A moment hierarchy for spins 1/2 on a polyhedron of 2 triangles, 12 quadrilaterals and 6 pentagons

All 24 sites have spin s = 1/2. H = Σ J Sᵢ·Sⱼ over 42 bonds:
J = 1 on the path 1–2–…–24, 1–4, 1–6, 2–8, 2–16, 3–22, 4–23, 5–24, 6–11, 7–10, 8–16, 9–14, 10–13, 12–20, 12–24, 14–19, 15–18, 17–22, 18–21, 20–24
It has 1.7×10⁷ states and 12 site symmetries. Enclose its ground-state energy E₀.

Bounds are rounded outwards (lower ones down, upper ones up). Gaps and percentages come from the printed bounds.

Luttinger–Tisza. As a matrix, J + diag(μ) ⪰ 0 for μ = 2.7 on {1,3,5,7,9,11,13,15,17,19,21,23}, 2.68 on {2,8,12,16,20,24}, 3.88 on {4,10,18} and 3.25 on {6,14,22}. Then H + ½Σ μSᵢ² is a sum of squares, and E₀ ≥ −½Σ μ s(s+1) = −½(12×2.7×0.75 + 6×2.68×0.75 + 3×3.88×0.75 + 3×3.25×0.75) ≥ −26.202. With s² instead, unentangled states have ⟨H⟩ ≥ −8.734.

Or split H into solvable pieces and their symmetry images, and add up the minima. S(A) sums the spins on the sites A:
  S₁·S(2,4,6) ≥ −(1/2)×(3/2 + 1) = −1.25 [12 images]
  0.5 S(2,8,16)² ≥ 0.5×(1/2)×(3/2) = 0.375; likewise S(12,20,24)²
Subtract the squares' s(s+1) terms, 3×0.75 = 2.25. So E₀ ≥ −12×1.25 + 2×0.375 − 2.25 = −16.5. Luttinger–Tisza's optimum would make S₁·S(2,4,6) ≈ −2.02, below its minimum.

Singlets on 1–2, 3–22, 4–23, 5–24, 6–7, 8–9, 10–13, 11–12, 14–19, 15–18, 16–17, 20–21 give E₀ ≤ −12×0.75 = −9.

Matrix-product states of spin 0 keeping 10, 30, 100 and 300 multiplets (8 s) certify E₀ ≤ −13.132, −13.406, −13.471 and −13.472. From below, minimize ⟨H⟩ over moments that obey ⟨O†O⟩ ≥ 0 for O in a growing span of operators, and two commutator conditions that any ground state meets. Quadratics are Sᵢ·Sⱼ, Sᵢ×Sⱼ and the symmetric traceless tensors SᵢᵃSⱼᵇ. Gaps are relative to the best trial energy, −13.472:
  the identity and the 24 spins, which is Luttinger–Tisza with the best μ (32 moments, <0.1 s): E₀ ≥ −26.155, gap 94%
  + quadratics on the 42 bonds (243 moments, 0.2 s): E₀ ≥ −14.652, gap 8.8%
  + quadratics on 120 pairs within distance 2 (1413 moments, 3 s): E₀ ≥ −14.430, gap 7.1%
  + ⟨[H, Sᵢ·Sⱼ×Sₖ]⟩ = 0 on connected sites (1413 moments, 3 s): E₀ ≥ −14.428, gap 7.1%
  + ⟨[O†, [H, O]]⟩ ≥ 0 on bonds (1413 moments, 3 s): E₀ ≥ −14.304, gap 6.2%
So −0.5960 ≤ E₀/24 ≤ −0.5613. Entanglement gains at least −8.734 + 13.472 = 4.738, and the enclosure's width, 0.832, is 18% of that.

The quadratics gain 11.725 in reaching −14.430. That bound falls to −14.451 (under 1% of the gain lost) without Sᵢ·Sⱼ, falls to −14.757 (3% of the gain lost) without Sᵢ×Sⱼ and falls to −14.437 (under 1% of the gain lost) without the tensors.

Uncertified mean ⟨Sᵢ·Sⱼ⟩ in the last relaxation (trial state in brackets), for 90 of the 276 pairs:
  distance 1: −0.430 (−0.455) on 12 pairs like 1–2, −0.359 (−0.346) on 12 pairs like 1–4, −0.326 (−0.288) on 12 pairs like 1–6, −0.153 (−0.066) on 6 pairs like 2–8
  distance 2: 0.218 (0.226) on 6 pairs like 1–3, 0.213 (0.181) on 6 pairs like 1–5, 0.071 (0.052) on 6 pairs like 1–7
  distance 3: −0.023 (0.016) on 12 pairs like 1–9
  distance 4: −0.014 (0.037) on 12 pairs like 1–13
  distance 5: −0.084 (0.018) on 6 pairs like 1–19
The pieces' gap of 22% arises as the trial state's unrounded correlations give S₁·S(2,4,6) ≈ −1.09 against −1.25 and 0.5 S(2,8,16)² ≈ 0.93 against 0.375.

With ⟨H⟩ at most the trial energy, quadratics and commutators certify that in any ground state ⟨Sᵢ·Sⱼ⟩, averaged over the 6 pairs like 2–8, is in [−0.246, 0.068], which leaves its sign open. Likewise S(S+1) ≤ 11.1, so the total spin is at most 2.